Electrons at fillings 1/9, 3/10 and 1/2 of the n = 3 Landau level, with Yukawa repulsion

Spin-polarized electrons on the infinite plane are confined to the n = 3 Landau level, with ν particles per flux quantum. Lengths are in magnetic lengths ℓ, and energies in e²/ℓ. The pair potential is v(r) = exp(−r)/r, with transform v̂(k) = 2π/√(k² + 1). The level's form factor is F = 1 − (3/2)x + (3/8)x² − (1/48)x³, with x = k². We bound ε, the least interaction energy per particle less the uniform mean field, in this projected model.

Bounds are rounded outwards: lower ones and their terms down, and upper ones (the trial states' energies) up. Gaps and percentages come from the printed numbers.

The guiding centres Rⱼ have a structure factor s = ⟨|Σⱼ exp(ik·Rⱼ)|²⟩/N ≥ 0, averaged over angles and without the mean density's peak. Write x = k² and [f] = ∫s f exp(−x/2) dx. A particle has on average aₘ = 2ν − 2(−1)ᵐ + [Lₘ] ≥ 0 partners of relative angular momentum m, with Laguerre's Lₘ(x). The statistics make aₘ = 0 for even m. With U = (1 − (3/2)x + (3/8)x² − (1/48)x³)² v̂/(4π), ε = ε₀ + [U]/2, where ε₀ = −½∫U exp(−x/2) dx = −0.1835991, rounded down. Since s ≥ 0, any W ≤ U has [W] ≤ [U]. A certificate is a W whose moment the constraints bound from below. Interval arithmetic proves each inequality for all x > 0.

Those are the pair constraints. For three-fermion operators O, ⟨O†O + OO†⟩ ≥ 0 gives matrix conditions on the same unknowns. T2 is for a pair with odd m and a hole with angular momentum j about it, up to some m + j. Its diagonal is aₘ/4 + [ψ] ≥ 1, where ψ = 2(i!/(i + l)!) xˡ Lᵢ⁽ˡ⁾(x)² exp(−x/2), i = min(m, j) and l = |m − j|. T1 is for three particles, up to some total angular momentum, and starts with 3a₁ + a₃ ≥ 16 − 16/(3ν).

ν = 1/9.
W = 0.0654L₀ + 0.0283L₂ + 0.0073L₃ + 0.0317L₄ + 0.0169L₅ + 0.0472L₆ + 0.0102L₇ = 0.207 − 0.6444x + 1.3316x²/2 − 1.6041x³/6 + 1.1812x⁴/24 − 0.5143x⁵/120 + 0.1186x⁶/720 − 0.0102x⁷/5040 ≤ U

x | 0.5 | 0.9 | 2 | 3.8 | 7 | 9.4 | 15
U | 0.0475 | 0.0014 | 0.1283 | 0.0418 | 0.5286 | 1.157 | 6.915
W | 0.0208 | 0.0013 | 0.1032 | 0.0417 | 0.4693 | 1.156 | 5.581

So [W] = 0.2764 − 0.414ν + 0.0073a₃ + 0.0169a₅ + 0.0102a₇, and ε ≥ −0.183600 + 0.115200 = −0.068400.

ν = 3/10. Use T2 for m = 3 and j = 0, with ψ = (1/3)x³ exp(−x/2). The optimum with pair constraints alone violates it, with a₃/4 + [ψ] = 0.875.
W = 0.0482L₀ + 0.0268L₂ + 0.000875L₃ + 0.0241L₄ + 0.0086L₅ + 0.0416L₆ + 0.0067L₇ + 0.0035ψ = 0.156875 − 0.492125x + 1.024725x²/2 − 1.249775x³/6 + 0.9256x⁴/24 − 0.3989x⁵/120 + 0.0885x⁶/720 − 0.0067x⁷/5040 + 0.0035ψ ≤ U

x | 0.5 | 0.9 | 2 | 4.7 | 7 | 10.6 | 15
U | 0.0475 | 0.0014 | 0.1283 | 0.0010 | 0.5286 | 0.8613 | 6.915
W | 0.0153 | 0.0011 | 0.0775 | 0.0007 | 0.4799 | 0.8504 | 6.172

So [W] = 0.25255 − 0.31375ν + 0.0086a₅ + 0.0067a₇ + 0.0035(a₃/4 + [ψ] − 1), and ε ≥ −0.18360 + 0.07921 = −0.10439.

ν = 1/2. Use T2 for m = 5 and j = 1, with ψ = (1/60)x⁴(5 − x)² exp(−x/2). The optimum with pair constraints alone violates it, with a₅/4 + [ψ] = 0.374.
W = 0.0374L₀ + 0.0243L₂ + 0.0189L₄ + 0.002125L₅ + 0.0373L₆ + 0.0046L₇ + 0.0085ψ = 0.124625 − 0.390825x + 0.81505x²/2 − 1.00385x³/6 + 0.750025x⁴/24 − 0.322525x⁵/120 + 0.0695x⁶/720 − 0.0046x⁷/5040 + 0.0085ψ ≤ U

x | 0.5 | 0.9 | 2 | 5 | 7 | 11.4 | 15
U | 0.0475 | 0.0014 | 0.1283 | 0.0150 | 0.5286 | 0.4446 | 6.915
W | 0.0122 | 0.0010 | 0.0622 | 0.0148 | 0.4781 | 0.4445 | 6.361

So [W] = 0.23085 − 0.24925ν + 0.0046a₇ + 0.0085(a₅/4 + [ψ] − 1), and ε ≥ −0.18360 + 0.05311 = −0.13049.

Upper bounds come from Hartree–Fock states. Uniform occupation gives νε₀, and each density wave adds its direct energy less its exchange. Laughlin's 1/p state has aₘ = 0 for m < p, so its energy is at most the largest that the constraints then allow. Two crystals that converged poorly, and one with nearly the same aₘ as another, are left out.

State | ν = 1/9 | ν = 3/10 | ν = 1/2
uniform occupation | −0.02039 | −0.0550 | −0.0917
stripes | −0.04208 (period 6.8) | −0.0827 (period 7) | −0.1147 (period 7.3)
triangular Wigner crystal | −0.05056 | – | −0.1038
triangular crystal of 2-particle bubbles | −0.03566 | −0.0802 | –
Laughlin fluid | −0.03126 (1/9) | −0.0328 (1/3 with quasiholes) | –
triangular crystal of 3-particle bubbles | – | −0.0873 | −0.1068
triangular crystal of 4-particle bubbles | – | −0.0807 | −0.1116
triangular crystal of 5-particle bubbles | – | −0.0687 | −0.1115
domains of Laughlin's 1/3 and 2/3 | – | – | −0.0664

Optimized lower bounds follow, first from the pair constraints up to a given m, and last with one group of them left out.

Constraints | ν = 1/9 | ν = 3/10 | ν = 1/2 | Time
s ≥ 0 alone | −0.18360 | −0.1836 | −0.1836 | –
m ≤ 1 | −0.18360 | −0.1836 | −0.1836 | 0.03 s
m ≤ 3 | −0.18360 | −0.1836 | −0.1836 | 0.03 s
m ≤ 5 | −0.18360 | −0.1836 | −0.1836 | 0.04 s
m ≤ 7 | −0.06819 | −0.1044 | −0.1329 | 0.08 s
m ≤ 11 | −0.05417 | −0.1016 | −0.1325 | 0.08 s
m ≤ 15 | −0.05336 | −0.1014 | −0.1324 | 0.1 s
m ≤ 19 | −0.05336 | −0.1014 | −0.1323 | 0.1 s
pairs and T1 to 15 | −0.05336 | −0.1014 | −0.1227 | 0.2 s
pairs and T2 to 4 | −0.05336 | −0.1011 | −0.1323 | 0.1 s
pairs and T2 to 10 | −0.05336 | −0.0977 | −0.1237 | 0.3 s
pairs and T1 to 15 and T2 to 16 | −0.05333 | −0.0971 | −0.1216 | 1.1 s
m ≤ 19 without the statistics' zeros | −0.05336 | −0.1016 | −0.1327 | –
m ≤ 19 without aₘ ≥ 0 | −0.09262 | −0.1120 | −0.1325 | –

With gaps relative to the best trial state's gain over uniform occupation:
At ν = 1/9, −0.05333 ≤ ε ≤ −0.05056 (9.2%); T1 and T2 close 1.1% of the gap that pairs leave.
At ν = 3/10, −0.0971 ≤ ε ≤ −0.0873 (30%); T1 and T2 close 30% of the gap that pairs leave.
At ν = 1/2, −0.1216 ≤ ε ≤ −0.1147 (30%); T1 and T2 close 61% of the gap that pairs leave.

The first amplitudes at the relaxations' optima are uncertified, and 0 means under 0.0005.

m | 1 | 3 | 5 | 7
pseudopotential Vₘ | 0.0392 | 0.0363 | 0.0391 | 0.0266
ν = 1/9: aₘ with pair constraints | 0 | 0 | 0 | 0
with T1 and T2 | 0 | 0 | 0 | 0
in the best trial state | 0 | 0.0007 | 0.01 | 0.06
ν = 3/10: aₘ with pair constraints | 1.69 | 0 | 0 | 0
with T1 and T2 | 1.42 | 0.34 | 0 | 0
in the best trial state | 1.50 | 0.54 | 0.23 | 0.62
ν = 1/2: aₘ with pair constraints | 1.70 | 2.80 | 0.12 | 0
with T1 and T2 | 2.00 | 1.58 | 1.26 | 0.85
in the best trial state | 2.25 | 1.46 | 1.32 | 1.60